A few dressed operators in place of all of T1 and T2: 8 electrons in 6 orbitals of nitrosamine with its N1–H5 bond stretched to 1.15 Å

Nitrosamine (H₂N₂O, SMILES NN=O, with its heavy atoms numbered from the left), with its N1–H5 bond stretched from 1.01 to 1.15 Å. It lies in the xy plane. Bond lengths in Å: N1–N2 1.31. We keep 8 electrons in 6 atom-centred combinations of RHF/6-31G* orbitals, and freeze the other 16. They are 1 = sp(N1→N2), 2 = sp(N2→N1), 3 = sp(N1→H5), 4 = s(H5), 5 = p(O), 6 = pz(N1).

H = Σ h_pq E_pq + ½ Σ (pq|rs)(E_pq E_rs − δ_qr E_ps), where E_pq = a_p†a_q + b_p†b_q, and a and b annihilate up and down electrons. Our bounds are for this finite model, defined by these rounded integrals, with h_pq = h_qp, (pq|rs) = (qp|rs) = (rs|pq) and all others zero. Repulsion integrals under 3 were replaced by their mean field. All energies are in millihartree.
h11 = −4216, h22 = −3660, h33 = −4070, h44 = −2635, h55 = −2830, h66 = −3703, h12 = −629, h13 = −163, h14 = −79, h15 = 21, h23 = −33, h24 = −42, h25 = −79, h34 = −311, h35 = 4, h45 = −8
(11|11) = 952, (11|22) = 588, (11|33) = 726, (11|44) = 367, (11|55) = 274, (11|66) = 656, (22|22) = 977, (22|33) = 419, (22|44) = 265, (22|55) = 375, (22|66) = 464, (33|33) = 922, (33|44) = 493, (33|55) = 224, (33|66) = 623, (44|44) = 773, (44|55) = 163, (44|66) = 354, (55|55) = 797, (55|66) = 261, (66|66) = 594
(12|12) = 19, (13|13) = 64, (14|14) = 6, (16|16) = 66, (23|23) = 7, (25|25) = 4, (26|26) = 17, (34|34) = 14, (36|36) = 59, (46|46) = 4
(11|12) = 28, (11|13) = 22, (11|14) = 26, (11|15) = −4, (11|24) = −4, (11|25) = −14, (11|34) = −27, (11|35) = 8, (22|12) = 25, (22|13) = 19, (22|14) = 17, (22|15) = −3, (22|23) = −36, (22|24) = −11, (22|25) = −26, (22|34) = −7, (33|12) = −8, (33|13) = 24, (33|14) = 5, (33|23) = 24, (33|25) = −8, (33|34) = −3, (33|35) = 13, (44|13) = 11, (44|14) = −19, (44|23) = 13, (44|25) = −4, (44|34) = 21, (44|35) = 5, (44|45) = −3, (55|13) = −4, (55|14) = 8, (55|15) = 8, (55|23) = −16, (55|34) = −4, (55|45) = −3, (66|12) = 8, (66|13) = 11, (66|14) = 14, (66|23) = 6, (66|25) = −8, (66|34) = −11, (66|35) = 5
(12|13) = 5, (12|23) = −3, (13|14) = −7, (13|23) = −5, (13|34) = 3, (14|34) = −3, (16|26) = 12, (16|36) = 29, (16|46) = 4, (26|36) = 5, (36|46) = 4

Can we bound the energy E of the lowest singlet to within 0.05 with a few well-chosen sums of cubic operators? The variational 2-RDM (two-electron reduced density matrix) lower bound, or bootstrap, is a semidefinite program. Its unknowns are the one- and two-body moments (expectation values), and it minimizes ⟨H⟩ under conditions that the true state meets. The moments that it finds, the minimizer, need not be those of any state. They can be taken real, and averaged over spin rotations and the changes of orbitals' signs that leave H unchanged. We start with the sum rules ⟨N⟩ = 8, ⟨E_pq N⟩ = 8⟨E_pq⟩ and ⟨S²⟩ = 0, and with ⟨O†O⟩ ≥ 0 for every O that removes two electrons (the P condition), adds two (Q) or moves one (G). The three-index conditions T1 and T2 are large, so we impose them only on a few chosen operators, such as eigenvectors of their matrices at the current minimizer. Each can give a separate inequality, or a row of a small matrix, which covers their combinations too. At each step we try further conditions, shortlist them by their results, and from that list keep the cheapest that meets the target, or else the cheapest that gains at least nine tenths as much as the best.

For orbital 1, say, α1 = a1†a1, β1 = b1†b1, α1′ = 1 − α1, n1 = E11, m1 = 2 − n1, q1 = n1 − 1, S1 is its spin, and z1 projects on zero occupation. A configuration lists the number of electrons in each orbital. The upper bound comes from a trial state, here the lowest singlet eigenvector, at −17940.848. Its main configurations, with their weights rounded down, are 111122 31.0%, 112022 18.5%, 201122 12.9%, 021122 10.0%, 022022 7.0%, 202022 6.6%. Numbers are computed in floating point unless they are called proved. Proved bounds are rounded outwards. Unproved energies and gains can be off by 1 in their last digit, as we round them so that they add up. Working uses the printed numbers, an expectation value given without working uses the unrounded moments, and a 0 may be a small number rounded.

Step 1. P, Q and G give −17941.848, which leaves a gap of 1.000. We show a few of the moments, rounded, in units of 10⁻⁵. We mostly pick ones that differ a lot from the trial state's, or that a test below depends on.
moment | meaning | trial state | minimizer
z6 | pz(N1) empty | 44 | 65
S1·S3 | spin correlation of sp(N1→N2) and sp(N1→H5) | 635 | 1005
S1·S4 | spin correlation of sp(N1→N2) and s(H5) | −764 | −1125
S2·S4 | spin correlation of sp(N2→N1) and s(H5) | 555 | 929
E16² | a pair from pz(N1) to sp(N1→N2) | −1251 | −1522
E31² | a pair from sp(N1→N2) to sp(N1→H5) | −571 | −958
E36E61 | electrons from pz(N1) to sp(N1→H5) and from sp(N1→N2) to pz(N1) | 12 | −7
Against the trial state, the minimizer changes the terms of H that move no electrons by −1.59. Among the others, it saves most on moving a pair from sp(N1→N2) to sp(N1→H5) (−0.25), then a pair from pz(N1) to sp(N1→N2) (−0.18), then a pair from pz(N1) to sp(N1→H5) (−0.08).

Erdahl's T1 condition is ⟨O†O + OO†⟩ ≥ 0 for any sum O of products of three annihilators. The three-body terms cancel. T2 is like T1, but for products of a creator followed by two annihilators.
We count one eigenvector for each spin multiplet, and mark the quartets with a star. T1's lowest eigenvalues are −82, −72, −68, −57, −48, −46, −33, −31, −8.6, −2.7, −0.2. T2's lowest eigenvalues are −158, −151, −136, −123, −121, −111, −104, −93, −91*, −89, −89*, −75. The lowest eigenvector of T2 begins 0.32 a2†b4a4 + 0.30 a2†a4b1 − 0.28 b4†b2b1 + 0.27 a1†a3b1 + 0.20 b3†b2b1. These terms carry 38% of its weight, and on their own give ⟨O†O + OO†⟩ = 2628, so the small terms are what makes it negative.

To find the numbered tests, we scan thousands of simple three-index inequalities at the minimizer, and pick a few that it breaks, favouring short ones with a large estimated gain.

T2′ extends T2 by letting each of its two squares add its own single annihilators, on any of the same orbitals, to O.
(1) This tests the amplitude for moving an electron from sp(N1→N2) to sp(N1→H5) with the T2′ operators u = b6†b3a6, v = α6′a1 and w = β6′a1, writing (u,v) for ⟨u†v + vu†⟩.
(u,u) = ⟨β3α6β6′ + β3′α6′β6⟩ = ⟨½ m6 − z6 − ⅔ S3·S6⟩ = ½(131) − 65 − ⅔(2) ≈ −0.8, which is already impossible
(v,v) = ⟨α1α6′ + α1′α6′⟩ = ⟨½ m6⟩ = ½(131) = 65.5
(w,w) = ⟨α1β6′ + α1′β6′⟩ = ⟨½ m6⟩ = ½(131) = 65.5
(u,v) = ⟨a6†b3†b6a1⟩ = ⟨−⅙ E31m6 + ⅓ E36E61⟩ = −⅙(8) + ⅓(−7) ≈ −3.7
(u,w) = ⟨−a6†b3†b6a1⟩ = ⟨⅙ E31m6 − ⅓ E36E61⟩ = ⅙(8) − ⅓(−7) ≈ 3.7
(v,w) = ⟨α6′β6′⟩ = ⟨z6⟩ = 65
For O = u + v − w, (O,O) = −0.8 + 65.5 + 65.5 + 2(−3.7) − 2(3.7) − 2(65) = −14.6, which is impossible. The trial state gives 0.

Three sets in braces give the orbitals for each of O's three factors.
A condition's cost is its number of Lagrange multipliers: one for an equation or inequality, and r(r + 1)/2 for each spin block with r rows, which makes 2034 for P, Q and G. Its gain is the rise in the bound when we add it and solve again.
To search for good orbitals for a type of condition, we estimate the gains of many choices, solve with up to three of the most promising, and list the best. Other candidates may just take the orbitals of a numbered test. In all we solve with 13 conditions, and list 11.
condition | cost | gain
lowest T1 eigenvector | 1 | 0.143
lowest T2 eigenvector | 1 | 0.223
(1) with any coefficients | 6 | 0.003
10 lowest T1 eigenvectors as separate inequalities | 10 | 0.229
10 lowest T2 eigenvectors as separate inequalities | 10 | 0.416
11 lowest T1 eigenvectors as separate inequalities | 11 | 0.229
10 lowest T2 eigenvectors as one matrix | 46 | 0.531
10 lowest T1 eigenvectors as one matrix | 55 | 0.505
20 lowest T2 eigenvectors as one matrix | 146 | 0.629
T2′ on the commutators [H, a_p] | 171 | 0.000
T2 on {1,2,3,4}†{4}{3,4,5} | 246 | 0.043
We keep the 20 lowest T2 eigenvectors as one matrix, and the gap falls to 0.371.

Step 2.
moment | meaning | trial state | minimizer
z6 | pz(N1) empty | 44 | 46
S1·S3 | spin correlation of sp(N1→N2) and sp(N1→H5) | 635 | 522
S1·S4 | spin correlation of sp(N1→N2) and s(H5) | −764 | −637
S2·S6 | spin correlation of sp(N2→N1) and pz(N1) | 0 | 2
E31 | an electron from sp(N1→N2) to sp(N1→H5) | 3354 | 3408

T1's lowest eigenvalues are −20, −20, −10, −8.0, −5.4, −4.9, −2.9, −2.3, −1.7. T2's lowest eigenvalues are −37, −36, −34, −29, −26, −25, −23*, −23, −21, −21*, −20*, −19.

(2) This tests the spins and occupations of sp(N2→N1) and pz(N1) with the T2′ operators u = a6E62 and v = m6a2.
(u,u) = ⟨m6 − z6 − 2 S2·S6⟩ = 92 − 46 − 2(2) = 42
(v,v) = ⟨m6 + 2 z6⟩ = 92 + 2(46) = 184
(u,v) = ⟨½ m6 + z6⟩ = ½(92) + 46 = 92
For O = 2u − v, (O,O) = 4(42) + 184 − 4(92) = −16, which is impossible. The trial state gives 0.

We solve with 10 conditions, and list 9.
condition | cost | gain
lowest T1 eigenvector | 1 | 0.082
(2) with any coefficients | 3 | 0.002
9 lowest T1 eigenvectors as separate inequalities | 9 | 0.103
10 lowest T2 eigenvectors as separate inequalities | 10 | 0.127
10 lowest T2 eigenvectors as one matrix | 39 | 0.156
9 lowest T1 eigenvectors as one matrix | 45 | 0.138
20 lowest T2 eigenvectors as one matrix | 146 | 0.178
10 lowest T2 eigenvectors in one matrix with those kept | 321 | 0.206
T1 on {1,3}{1,2,4}{1,2,4,5} | 396 | 0.024
We keep the 10 lowest T2 eigenvectors in one matrix with those kept, and the gap falls to 0.165.

Step 3. The unit is now 10⁻⁶.
moment | meaning | trial state | minimizer
z6 | pz(N1) empty | 442 | 469
S1·S3 | spin correlation of sp(N1→N2) and sp(N1→H5) | 6348 | 6767
S1·S6 | spin correlation of sp(N1→N2) and pz(N1) | 0 | 19
S2·S4 | spin correlation of sp(N2→N1) and s(H5) | 5554 | 5882
E42 | an electron from sp(N2→N1) to s(H5) | −19995 | −17424

T1's lowest eigenvalues are −69, −61, −49, −46, −26, −14. T2's lowest eigenvalues are −148, −141, −122, −110, −99, −93, −90*, −87, −84, −82, −79, −77. The lowest eigenvector of T2 begins 0.27 b5†b2b1 + 0.25 a4†b3a3 − 0.22 a2†b1a1 − 0.21 a1†b2a2 + 0.18 a2†a4b1. These terms carry 26% of its weight, and on their own give ⟨O†O + OO†⟩ = 84646.

(3) This tests a diagonal element of T2 on sp(N1→N2) and pz(N1), with u = b6†b1a6.
(u,u) = ⟨β1α6β6′ + β1′α6′β6⟩ = ⟨½ m6 − z6 − ⅔ S1·S6⟩ = ½(943) − 469 − ⅔(19) ≈ −10.2, which is impossible. The trial state gives 0.

Eigenvectors halfway to the trial state are taken at the mean of its moments and the minimizer's.
condition | cost | gain
lowest T2 eigenvector | 1 | 0.022
T2 on {6}†{1}{6} | 4 | 0.003
6 lowest T1 eigenvectors as separate inequalities | 6 | 0.034
10 lowest T2 eigenvectors as separate inequalities | 10 | 0.040
5 lowest T1 eigenvectors halfway to the trial state as one matrix | 15 | 0.050
6 lowest T1 eigenvectors as one matrix | 21 | 0.040
10 lowest T2 eigenvectors as one matrix | 46 | 0.048
10 lowest T2 eigenvectors in one matrix with those kept | 589 | 0.070
We keep the 10 lowest T2 eigenvectors in one matrix with those kept, and the gap falls to 0.095.

Step 4.
moment | meaning | trial state | minimizer
q3 | excess electrons in sp(N1→H5) | 247517 | 244045
q4 | excess electrons in s(H5) | −238427 | −234725
z6 | pz(N1) empty | 442 | 447
E43 | an electron from sp(N1→H5) to s(H5) | 939523 | 940303
E26E61 | electrons from pz(N1) to sp(N2→N1) and from sp(N1→N2) to pz(N1) | 174 | 161
Against the trial state, the minimizer changes the terms of H that move no electrons by +0.409. Among the others, it saves most on moving an electron from sp(N1→H5) to s(H5) (−0.518), then an electron from sp(N1→N2) to sp(N1→H5) (−0.407), then an electron from p(O) to sp(N2→N1) (−0.183).

T1's lowest eigenvalues are −27, −21, −16, −14, −13, −7.2. T2's lowest eigenvalues are −70, −52, −48, −44, −42, −37, −34, −32*, −31, −30*, −29, −27. The lowest eigenvector of T2 begins 0.37 a1†b2a2 − 0.36 b4†b4b3 − 0.25 a4†b3a3 − 0.22 a4†b4a3 − 0.21 a3†b3a3. These terms carry 42% of its weight, and on their own give ⟨O†O + OO†⟩ = 166959.

(4) This tests the amplitude for moving an electron from sp(N1→N2) to sp(N2→N1) with the T2 operators u = b6†b1a6 and v = b6†b2a6.
(u,u) = ⟨β1α6β6′ + β1′α6′β6⟩ = ⟨½ m6 − z6 − ⅔ S1·S6⟩ = ½(894) − 447 − ⅔(5) ≈ −3.3, which is already impossible
(v,v) = ⟨β2α6β6′ + β2′α6′β6⟩ = ⟨½ m6 − z6 − ⅔ S2·S6⟩ = ½(894) − 447 − ⅔(6) = −4, which is already impossible
(u,v) = ⟨−b2†b1α6′ + b2†b1β6′⟩ = ⟨−⅙ E21m6 + ⅓ E26E61⟩ = −⅙(327) + ⅓(161) ≈ −0.8
For O = u + v, (O,O) = −3.3 + (−4) + 2(−0.8) = −8.9, which is impossible. The trial state gives 0.

condition | cost | gain
(4) with any coefficients | 3 | 0.001
6 lowest T1 eigenvectors as separate inequalities | 6 | 0.012
4 lowest T1 eigenvectors halfway to the trial state as one matrix | 10 | 0.016
10 lowest T2 eigenvectors as separate inequalities | 10 | 0.017
6 lowest T1 eigenvectors as one matrix | 21 | 0.016
10 lowest T2 eigenvectors halfway to the trial state as one matrix | 34 | 0.035
10 lowest T2 eigenvectors as one matrix | 39 | 0.021
10 lowest T2 eigenvectors in one matrix with those kept | 906 | 0.039
We keep the 10 lowest T2 eigenvectors in one matrix with those kept, and the gap falls to 0.056.

Step 5.
moment | meaning | trial state | minimizer
q3 | excess electrons in sp(N1→H5) | 247517 | 250002
q4 | excess electrons in s(H5) | −238427 | −240951
z6 | pz(N1) empty | 442 | 445
E21 | an electron from sp(N1→N2) to sp(N2→N1) | 965067 | 965191
E36E61 | electrons from pz(N1) to sp(N1→H5) and from sp(N1→N2) to pz(N1) | 116 | 98

T1's lowest eigenvalues are −17, −15, −9.3, −6.3, −3.8. T2's lowest eigenvalues are −28, −26, −24, −22, −20, −20, −17, −17, −16*, −14*, −14, −13. The lowest eigenvector of T2 begins 0.55 a3†b4a4 + 0.27 b4†b4b3 + 0.20 a4†b4a3 − 0.15 a3†b3a3 − 0.14 a4†a5b4. These terms carry 46% of its weight, and on their own give ⟨O†O + OO†⟩ = 296604.

(5) This tests the amplitude for moving an electron from sp(N1→N2) to sp(N1→H5) with the T2 operators u = b6†b3a6, v = b6†b1a6 and w = b6†b4a6.
(u,u) = ⟨β3α6β6′ + β3′α6′β6⟩ = ⟨½ m6 − z6 − ⅔ S3·S6⟩ = ½(891) − 445 − ⅔(3) = −1.5, which is already impossible
(v,v) = ⟨β1α6β6′ + β1′α6′β6⟩ = ⟨½ m6 − z6 − ⅔ S1·S6⟩ = ½(891) − 445 − ⅔(−2) ≈ 1.8
(w,w) = ⟨β4α6β6′ + β4′α6′β6⟩ = ⟨½ m6 − z6 − ⅔ S4·S6⟩ = ½(891) − 445 − ⅔(−2) ≈ 1.8
(u,v) = ⟨−b3†b1α6′ + b3†b1β6′⟩ = ⟨−⅙ E31m6 + ⅓ E36E61⟩ = −⅙(229) + ⅓(98) = −5.5
(u,w) = ⟨−b4†b3α6′ + b4†b3β6′⟩ = ⟨−⅙ E43m6 + ⅓ E46E63⟩ = −⅙(478) + ⅓(227) = −4
(v,w) = ⟨−b4†b1α6′ + b4†b1β6′⟩ = ⟨−⅙ E41m6 + ⅓ E46E61⟩ = −⅙(−348) + ⅓(−170) ≈ 1.3
For O = 2u + v + w, (O,O) = 4(−1.5) + 1.8 + 1.8 + 4(−5.5) + 4(−4) + 2(1.3) ≈ −38, which is impossible. The trial state gives 0.

condition | cost | gain
(5) alone | 1 | 0.001
2 lowest T1 eigenvectors halfway to the trial state as one matrix | 3 | 0.006
5 lowest T1 eigenvectors as separate inequalities | 5 | 0.005
10 lowest T2 eigenvectors as separate inequalities | 10 | 0.009
5 lowest T1 eigenvectors as one matrix | 15 | 0.006
20 lowest T2 eigenvectors as separate inequalities | 20 | 0.009
10 lowest T2 eigenvectors as one matrix | 39 | 0.015
10 lowest T2 eigenvectors in one matrix with those kept | 1291 | 0.026
We keep the 2 lowest T1 eigenvectors halfway to the trial state as one matrix, and the gap falls to 0.050.

These five additions cost 1965, and meet the target, to these digits. Leaving out each addition in turn would lose 0.000, 0.000, 0.000, 0.036 and 0.006. For comparison, P, Q and G would leave 0.186 with all of T1 at a cost of 2695, or 0.002 with all of T2′ at a cost of 30201.

For the conditions that we kept, the Lagrange multipliers write H as a constant plus terms with nonnegative expectation values (a sum-of-squares certificate, too long to print). Rounding them and the trial state, checking in exact arithmetic and rounding the result outwards proves −17940.899 ≤ E ≤ −17940.848. Strictly, that window is slightly wider than the target.
Evaluating the certificate in the trial state shows where the remaining gap is, rounded so as to add up: 0.001 in P, 0.007 in Q, 0.016 in G, 0.024 in step 4's addition and 0.002 in step 5's addition. The other conditions have under 0.001 each.